Ground-state phase diagram of the lattice gas on the breathing kagome lattice

The infinite breathing kagome lattice has sites (0,0), (2,0), (0,2), repeated with periods (5,0) and (0,5), with metric R² = x² + xy + y². Each site has an occupation n = 0 or 1, and H = Σ V nᵢnⱼ + Σ W nᵢnⱼnₖ − Σ μ nᵢ, counting each pair once, with couplings labelled by symmetry class. W acts on every image of the equilateral triangle (0,0), (2,0), (0,2) (1/3 per site).

class | R² | example | pairs per site
1 | 4 | (0,0) to (2,0) | 1
2 | 9 | (−3,0) to (0,0) | 1

Bound the ground-state energy per site, E₀, for all real V₁, V₂, W and μ.

With spatial averages θ = ⟨n⟩, P = ⟨nᵢnⱼ⟩ and T = ⟨nᵢnⱼnₖ⟩, the energy per site is E = −μθ + V₁P₁ + V₂P₂ + (1/3)WT. An inequality that holds in every state of a small cluster can be averaged over all the cluster's symmetry images. That makes it a linear constraint on these moments in any configuration, periodic or not. Below, a, b, c, … are the values on a cluster's sites, in order, and brackets give the classes of their pairs.

On the pair a (−3,0), b (0,0) [in class 2], L₁ = ⟨a(1−b)⟩ = θ − P₂ ≥ 0.
On the sites of L₁, L₂ = ⟨(1−a)(1−b)⟩ = 1 − 2θ + P₂ ≥ 0.
On the equilateral triangle a (0,0), b (2,0), c (0,2) [all pairs in class 1; abc in T], ⟨ab(1−c) + ac(1−b) + bc(1−a)⟩ = 3P₁ − 3T, so L₃ = P₁ − T ≥ 0.
On the sites of L₃, ⟨a(1−b)(1−c) + b(1−a)(1−c) + c(1−a)(1−b)⟩ = 3θ − 6P₁ + 3T, so L₄ = θ − 2P₁ + T ≥ 0.
On (0,−3), (−3,0), (0,0) [all pairs in class 2], the integer N = a+b+c has ⟨N⟩ = 3θ and ⟨N²⟩ = 3θ + 6P₂, so (N−1)(N−2) ≥ 0 gives L₅ = 1 − 3θ + 3P₂ ≥ 0.
On the sites of L₃, L₆ = ⟨(1−a)(1−b)(1−c)⟩ = 1 − 3θ + 3P₁ − T ≥ 0.

These, with the obvious P₂ ≥ 0 and T ≥ 0, enclose a polytope with 10 vertices. As E is linear, its least value at a vertex bounds E₀ from below.

vertex | k with Lₖ = 0 | θ | P₁ | P₂ | T | E
I | 1, 2, 3, 4, 6 | 1 | 1 | 1 | 1 | (3V₁ + 3V₂ + W − 3μ)/3
II | 2, 4, 5, 6 | 2/3 | 1/3 | 1/3 | 0 | (V₁ + V₂ − 2μ)/3
III | 3, 5, 6 | 1/3 | 0 | 0 | 0 | −μ/3
IV | 1, 3, 4 | 0 | 0 | 0 | 0 | 0
V | 2, 3, 5, 6 | 2/3 | 1/2 | 1/3 | 1/2 | (3V₁ + 2V₂ + W − 4μ)/6
VI | 4, 5 | 1/3 | 1/6 | 0 | 0 | (V₁ − 2μ)/6
VII | 2, 3, 4, 5 | 2/3 | 2/3 | 1/3 | 2/3 | (6V₁ + 3V₂ + 2W − 6μ)/9
VIII | 1, 4, 6 | 2/3 | 1/3 | 2/3 | 0 | (V₁ + 2V₂ − 2μ)/3
IX | 3, 4, 5 | 1/3 | 1/3 | 0 | 1/3 | (3V₁ + W − 3μ)/9
X | 1, 3, 6 | 1/3 | 0 | 1/3 | 0 | (V₂ − μ)/3

Periodic structures realize these:
I: the full lattice.
II: vacancies only where x + y ≡ 0 mod 5 (3-site cell).
III: particles only where x + y ≡ 0 mod 5 (3-site cell).
IV: the empty lattice.
V: vacancies only where 2x + y ≡ 0, 2 mod 10 (6-site cell).
VI: particles only where 2x + y ≡ 2, 4 mod 10 (6-site cell).
VII: vacancies only where x − y ≡ 0, 2, 13 mod 15 (9-site cell).
VIII: vacancies only where x − y ≡ 0 mod 3 (9-site cell).
IX: particles only where x − y ≡ 0, 2, 13 mod 15 (9-site cell).
X: particles only where x − y ≡ 0 mod 3 (9-site cell).

As all 10 are realized, the bound is always exact. A realized vertex is a ground state wherever no adjacent vertex (in brackets) is lower, for example:
VIII: 2V₁ + V₂ + W ≥ μ (I), V₂ ≤ 0 (II), 2μ ≥ V₁ + 2V₂ (IV), μ ≥ V₁ + V₂ (X).
IX: 3V₁ + W ≤ 0 (III), 3μ ≥ 3V₁ + W (IV), 3V₁ + 2W ≤ 0 (VI), 3V₁ + 3V₂ + W ≥ 3μ (VII).
X: 3V₁ + 2V₂ + W ≥ 2μ (I), V₂ ≤ 0 (III), μ ≥ V₂ (IV), V₁ + V₂ ≥ μ (VIII).

The last table starts from the box in which each moment has its own range, and admits the Lₖ by cluster size. It counts the region's vertices and those that a structure realizes. The searches whose results were kept took 0.02 s, with candidate clusters and inequalities already listed.

inequalities | vertices | realized | relative volume
none | 16 | 2 | 177
up to 2 sites | 12 | 2 | 44.2
up to 3 sites | 10 | 10 | 1.00